Density-matrix conditions for a C₁₂H₁₂ non-Kekulé diradical with one square in the Hubbard model

The molecule is C₁₂H₁₂, with the SMILES [CH2]C(=C)C=C(C([CH2])=C)C1=CC=C1. Its 12 carbons, numbered in that order, have one π orbital each, and the 12 bonds are 1–2–3, 4–5–6–7, 9–10–11–12, 2–4, 5–9, 6–8 and 9–12. The Hamiltonian is H = −t Σ hᵢⱼ + U Σ nᵢ↑nᵢ↓, where hᵢⱼ = Σσ (c†ᵢσ cⱼσ + h.c.) hops along a bond. Here t = 1 and U = 1, so energies are in units of t.

We bound E₀, the lowest energy of this finite lattice model with 12 π electrons and any spin, by minimizing ⟨H⟩ under conditions that every two-electron density matrix obeys. The dual solutions are verified in interval arithmetic.

Bounds are rounded outwards (lower ones down, upper ones up, after a tiny safety margin that can shift even round values). Gaps, gains and their percentages come from the printed numbers.

The Hückel levels are ±2.327, ±1.848, ±1.608, ±0.765 and 0 (four times), so 12 free electrons leave an open shell, with four in the four orbitals at 0. The best determinant found, which breaks spin symmetry with |n↑ − n↓| up to 0.64, gives E₀ ≤ −10.6470 and a Lanczos vector of spin 0 over 853,776 determinants gives E₀ ≤ −10.7995, a correlation energy of 0.1525.

Averaged over spin rotations and the eight permutations of the atoms that preserve H, the one- and two-electron density matrices have 2166 distinct entries, which fix ⟨H⟩ and are tied by ⟨Σnᵢ⟩ = 12 and ⟨c†c(Σnᵢ − 12)⟩ = 0. Condition D asks for ⟨A†A⟩ ≥ 0 for every combination A of products cc, which gives blocks of 78 singlet and 66 triplet pairs. Alone, it lets all 66 electron pairs take the ground state of two electrons with the one-body terms divided by 11. That energy is at least −0.3905 for a singlet and −0.3796 for a triplet, so E₀ ≥ 66×(−0.3905) = −25.7730. This puts 10.38 electrons in one orbital.

Q does the same for c†c†, and G for c†c less a constant, with 144 charge and 144 spin operators. T1 and T2 ask for ⟨A†A + AA†⟩ ≥ 0 with A made of ccc or of c†cc, in which three-electron terms cancel. Here their terms lie on at most two atoms or on one of the 16 connected triples. Symmetry splits the blocks further.

conditions | largest block | seconds | E₀ ≥ | gap/correlation energy
DQ | 48 | 5.6 | −11.491 | 453%
DG | 84 | 16 | −10.901 | 67%
DQG | 84 | 19 | −10.8820 | 54%
DQG + T1 | 95 | 20 | −10.8589 | 39%
DQG + T2 terms within a bond | 84 | 22 | −10.8820 | 54%
DQG + T2 terms on any two atoms | 234 | 29 | −10.8624 | 41%
DQG + T1 + T2 | 294 | 47 | −10.8386 | 26%

The optima found violate the missing conditions by these lowest eigenvalues, for A with a unit vector of coefficients over distinct products of spin orbitals.

optimum | Q (singlet, triplet) | G (charge, spin) | T1 (spin ½, 3/2) | T2 (spin ½, 3/2)
D | −4.8, −4.8 | −17, −52 | −4.0, −3.1 | −28, −26
DQ | imposed | −0.36, −0.16 | −0.083, −0.016 | −0.31, −0.19
DG | −0.035, −0.0037 | imposed | −0.029, −0.0066 | −0.044, −0.0083
DQG | imposed | imposed | −0.0045, −0.0051 | −0.039, −0.0066
DQG + T1 | imposed | imposed | imposed | −0.059, −0.016

A most violated T2 operator at the DQG optimum has 0.01%, 99.98% and 0.01% of its weight on one, two and three atoms. Of the 0.0434 that T1 and T2 gain together, T1 alone brings 53% and T2 within bonds 0%. Taking one block out of DQG lowers its unrounded bound by 0.140 for G's spin block, 0.030 for G's charge block, 0.016 for D's singlets and 0.016 for Q's singlets, and by under 0.001 for D's triplets or Q's triplets. Some of the uncertified optimal moments compare with the symmetry-averaged trial state's as follows.

moment | DQ | DQG | all five | trial state
⟨n₁↑n₁↓⟩ | 0.072 | 0.121 | 0.126 | 0.131
⟨n₂↑n₂↓⟩ | 0.130 | 0.212 | 0.218 | 0.222
⟨n₄↑n₄↓⟩ | 0.101 | 0.175 | 0.181 | 0.191
⟨n₅↑n₅↓⟩ | 0.125 | 0.207 | 0.213 | 0.220
⟨n₆↑n₆↓⟩ | 0.126 | 0.210 | 0.217 | 0.219
⟨h₁₂⟩ | 1.212 | 1.206 | 1.207 | 1.214
⟨h₂₄⟩ | 0.860 | 0.925 | 0.932 | 0.922
⟨h₄₅⟩ | 1.282 | 1.267 | 1.272 | 1.281
⟨h₅₆⟩ | 0.673 | 0.733 | 0.739 | 0.725
⟨h₅₉⟩ | 1.075 | 1.098 | 1.102 | 1.102
⟨S₁·S₂⟩ | −0.432 | −0.208 | −0.196 | −0.192
⟨S₂·S₄⟩ | −0.200 | −0.118 | −0.112 | −0.104
⟨S₄·S₅⟩ | −0.440 | −0.205 | −0.205 | −0.202
⟨S₅·S₆⟩ | −0.114 | −0.072 | −0.066 | −0.060
natural occupation 5 | 1.000 | 1.000 | 1.000 | 1.000
natural occupation 6 | 1.000 | 1.000 | 1.000 | 1.000
natural occupation 7 | 1.000 | 1.000 | 1.000 | 1.000
natural occupation 8 | 1.000 | 1.000 | 1.000 | 1.000

As U varies, the first three rungs give these lower bounds.

U | best determinant | trial spin | E₀ ≤ | DQ | DG | DQG | last gap/correlation energy
−4 | −29.410 | 0 | −30.320 | −264.001 | −30.917 | −30.776 | 50%
1 | −10.6470 | 0 | −10.7995 | −11.491 | −10.901 | −10.8820 | 54%
2 | −8.454 | 0 | −8.938 | −10.530 | −9.212 | −9.164 | 47%
4 | −5.410 | 0 | −6.320 | −9.234 | −6.845 | −6.776 | 50%
8 | −2.922 | 0 | −3.739 | −7.636 | −4.362 | −4.314 | 70%
16 | −1.490 | 0 | −1.981 | −5.857 | −2.467 | −2.448 | 95%